Casimir bounds for Ni₅Cr₂Cu₂ as a 9-site fragment of the face-centred cubic lattice

Sites 1, 2, 3, 5, 8 are Ni²⁺ (s = 1); sites 4, 6 are Cr³⁺ (s = 3/2); sites 7, 9 are Cu²⁺ (s = 1/2). H = Σ J Sᵢ·Sⱼ over 15 bonds (model values, cm⁻¹):
J = 40 on 7–9
J = 20 on 1–4, 2–6, 3–4, 3–6, 4–5, 4–7, 5–7, 6–8, 6–9, 8–9
J = 12 on 4–6
J = 4 on 1–2, 1–3, 2–3
Bound E₀, the lowest of its 15,552 energies, by splitting H into solvable pieces.

Bounds are rounded outwards (lower ones down, upper ones up). Gaps, the slack and its shares come from the printed numbers.

If H is a sum of pieces, E₀ is at least the sum of their lowest eigenvalues. S(A) sums the spins on the sites A, so S(A)² = Σ s(s+1) + 2Σ Sᵢ·Sⱼ. Two such spins of sizes a and b, coupled to c (written a ⊗ b → c), have S(A)·S(B) = [c(c+1) − a(a+1) − b(b+1)]/2. Images are under (1 2)(4 6)(5 8)(7 9).

Minimizing each bond, E₀ ≥ −3×4×1×(1 + 1) − 6×20×1×(3/2 + 1) − 12×(3/2)×(3/2 + 1) − 2×20×(1/2)×(3/2 + 1) − 2×20×(1/2)×(1 + 1) − 40×(1/2)×(1/2 + 1) = −489. That would need S₄·S(1,3,5,6,7) = −3×2.5 − 3.75 − 1.25 = −12.5, below its minimum −9.

A star is a site with some of its neighbours. A linear program shares the couplings among stars:
  6 S₄·S(1,3,5,6,7) ≥ −6×(3/2)×(5 + 1) = −54; likewise S₆·S(2,3,4,8,9)
  2 S₃·S(1,2,4,6) ≥ −2×1×(5 + 1) = −12
  12 S₄·S(1,3,5,7) ≥ −12×(3/2)×(7/2 + 1) = −81; likewise S₆·S(2,3,8,9)
  2 S₁·S(2,3,4) ≥ −2×1×(7/2 + 1) = −9; likewise S₂·S(1,3,6)
  2 S₅·S(4,7) ≥ −2×1×(2 + 1) = −6; likewise S₈·S(6,9)
  2 S₇·S(4,9) ≥ −2×(1/2)×(2 + 1) = −3; likewise S₉·S(6,7)
  18 S₇·S(5,9) ≥ −18×(1/2)×(3/2 + 1) = −22.5; likewise S₉·S(7,8)
Pairs in several pieces get their full J: 2×2 = 4 on 1–2, 1–3; 12 + 6 + 2 = 20 on 1–4, 3–4, 4–5, 4–7; 2×6 = 12 on 4–6; 18 + 2 = 20 on 5–7; 2×18 + 2×2 = 40 on 7–9 (and pairs equivalent by symmetry). So E₀ ≥ −2×54 − 12 − 2×81 − 2×9 − 2×6 − 2×3 − 2×22.5 = −363. No weights do better: ⟨Sᵢ·Sⱼ⟩ = −1 on 1–2; −1.5 on 1–3, 2–3, 3–4, 3–6; −2 on 1–4, 2–6; −2.5 on 4–5, 6–8; −2.25 on 4–6; −0.75 on 4–7, 6–9, 7–9; −0.5 on 5–7, 8–9 obeys all such inequalities at this energy. But it makes S(1,3,4)² = 7.75 + 2×(−2×1.5 − 2) = −2.25, below its minimum 0.75.

Adding triangles:
  4 S₄·S(1,3,5,7) ≥ −4×(3/2)×(7/2 + 1) = −27; likewise S₆·S(2,3,8,9)
  10 S₄·S(1,5,7) ≥ −10×(3/2)×(5/2 + 1) = −52.5; likewise S₆·S(2,8,9)
  2 S₁·S(2,4) ≥ −2×1×(5/2 + 1) = −7; likewise S₂·S(1,6)
  2 S(1,3,4)² ≥ 2×(1/2)×(3/2) = 1.5; likewise S(2,3,6)²
  6 S(3,4,6)² ≥ 0
  3 S(4,5,7)² ≥ 0; likewise S(6,8,9)²
  14 S₇·S(5,9) ≥ −14×(1/2)×(3/2 + 1) = −17.5; likewise S₉·S(7,8)
  12 S₇·S₉ ≥ −12×(1/2)×(1/2 + 1) = −9
Pairs in several pieces get their full J: 2×2 = 4 on 1–2; 10 + 2×4 + 2 = 20 on 1–4; 12 + 2×4 = 20 on 3–4; 10 + 6 + 4 = 20 on 4–5, 4–7; 14 + 6 = 20 on 5–7; 2×14 + 12 = 40 on 7–9 (and pairs equivalent by symmetry). Subtract the squares' s(s+1) terms, 22×3.75 + 20×2 + 6×0.75 = 127. So E₀ ≥ −2×27 − 2×52.5 − 2×7 + 2×1.5 − 2×17.5 − 9 − 127 = −341. Bicliques such as S(1,6)·S(2,3,4) gain nothing.

Any state's mean energy bounds E₀ from above. A collinear state with 2, 4, 8, 9 down frustrates 1–3, 3–6, 5–7, 8–9 and gives −5×30 − 27 − 2×15 − 10 − 2×4 + 4 + 2×10 + 30 = −171. In a coupled state Sᵢ acts as gᵢS(A) (projection theorem), with g = 1 at first. Joining A to B adds the energy K times the product S(A)·S(B), where K = Σ J gᵢgⱼ over the bonds between them:
  Align S(1,5) to 2: g = 1/2.
  Align S(2,8) to 2: g = 1/2.
  S(1,5) with S₄, 2 ⊗ 3/2 → 1/2: product (0.75 − 6 − 3.75)/2 = −4.5, K = 2×20×(1/2) = 20, energy −90; g scales by (6 − 4.5)/0.75 = 2 and −1.
  S₇ with S₉, 1/2 ⊗ 1/2 → 0: product (0 − 0.75 − 0.75)/2 = −0.75, K = 40, energy −30.
  S(1,4,5) with S(2,8), 1/2 ⊗ 2 → 3/2: product (3.75 − 0.75 − 6)/2 = −1.5, K = 4×(1/2) = 2, energy −3; g scales by (0.75 − 1.5)/3.75 = −1/5 and 6/5.
  S(1,2,4,5,8) with S₃, 3/2 ⊗ 1 → 5/2: product (8.75 − 3.75 − 2)/2 = 1.5, K = 4×(−1/5) + 4×(3/5) + 20×(1/5) = 5.6, energy 8.4; g scales by (3.75 + 1.5)/8.75 = 3/5 and 2/5.
  S(1…5,8) with S₆, 5/2 ⊗ 3/2 → 1: product (2 − 8.75 − 3.75)/2 = −5.25, K = 2×20×(9/25) + 20×(2/5) + 12×(3/25) = 23.84, energy −125.16.
So E₀ ≤ −90 − 30 − 3 + 8.4 − 125.16 = −239.76, with S = 1 carried by S(1…6,8).

method | certified E₀ | relative gap to −255.36
15 bonds | ≥ −489.00 | 91%
+ 81 stars | ≥ −363.00 | 42%
+ 6 triangles | ≥ −341.00 | 34%
+ 8 bicliques | ≥ −341.00 | 34%
+ mixtures of S(A)², S(B)², S(A)·S(B) (0.2 s) | ≥ −277.02 | 8.5%
SDP, ⟨O†O⟩ ≥ 0 for O linear in the spins (20 moments, <0.1 s) | ≥ −346.13 | 36%
SDP, O quadratic (330 moments, 0.1 s) | ≥ −260.55 | 2.0%
collinear | ≤ −171.00 | 33%
coupled | ≤ −239.76 | 6.1%
diagonalization (blocks ≤ 555, 0.2 s) | −255.37 to −255.36 | 0

Uncertified ⟨Sᵢ·Sⱼ⟩, averaged over images, in the ground state (coupled state in brackets): −1.04 (−0.75) on 1–2, 0.27 (0.30) on 1–3, −2.00 (−2.07) on 1–4, −1.04 (−0.90) on 3–4, −2.05 (−2.07) on 4–5, −1.03 (−0.63) on 4–6, −0.29 (0.00) on 4–7, 0.05 (0.00) on 5–7, −0.69 (−0.75) on 7–9. The last split's slack, −255.36 + 341 = 85.64, divides among its pieces by how far their means in that state (from unrounded correlations) exceed their minima:
piece | mean | minimum | share with images
6 S(3,4,6)² | 19.8 | 0 | 23%
10 S₄·S(1,5,7) | −43.4 | −52.5 | 21%
14 S₇·S(5,9) | −9.0 | −17.5 | 20%
3 S(4,5,7)² | 5.7 | 0 | 13%
4 S₄·S(1,3,5,7) | −21.5 | −27 | 13%
2 S(1,3,4)² | 4.4 | 1.5 | 7%
2 S₁·S(2,4) | −6.09 | −7 | 2%
12 S₇·S₉ | −8.28 | −9 | 1%

Diagonalization finds S = 1 for the ground state. It puts other total spins, led by 2, above −252.49, so at least 2.87 cm⁻¹ higher.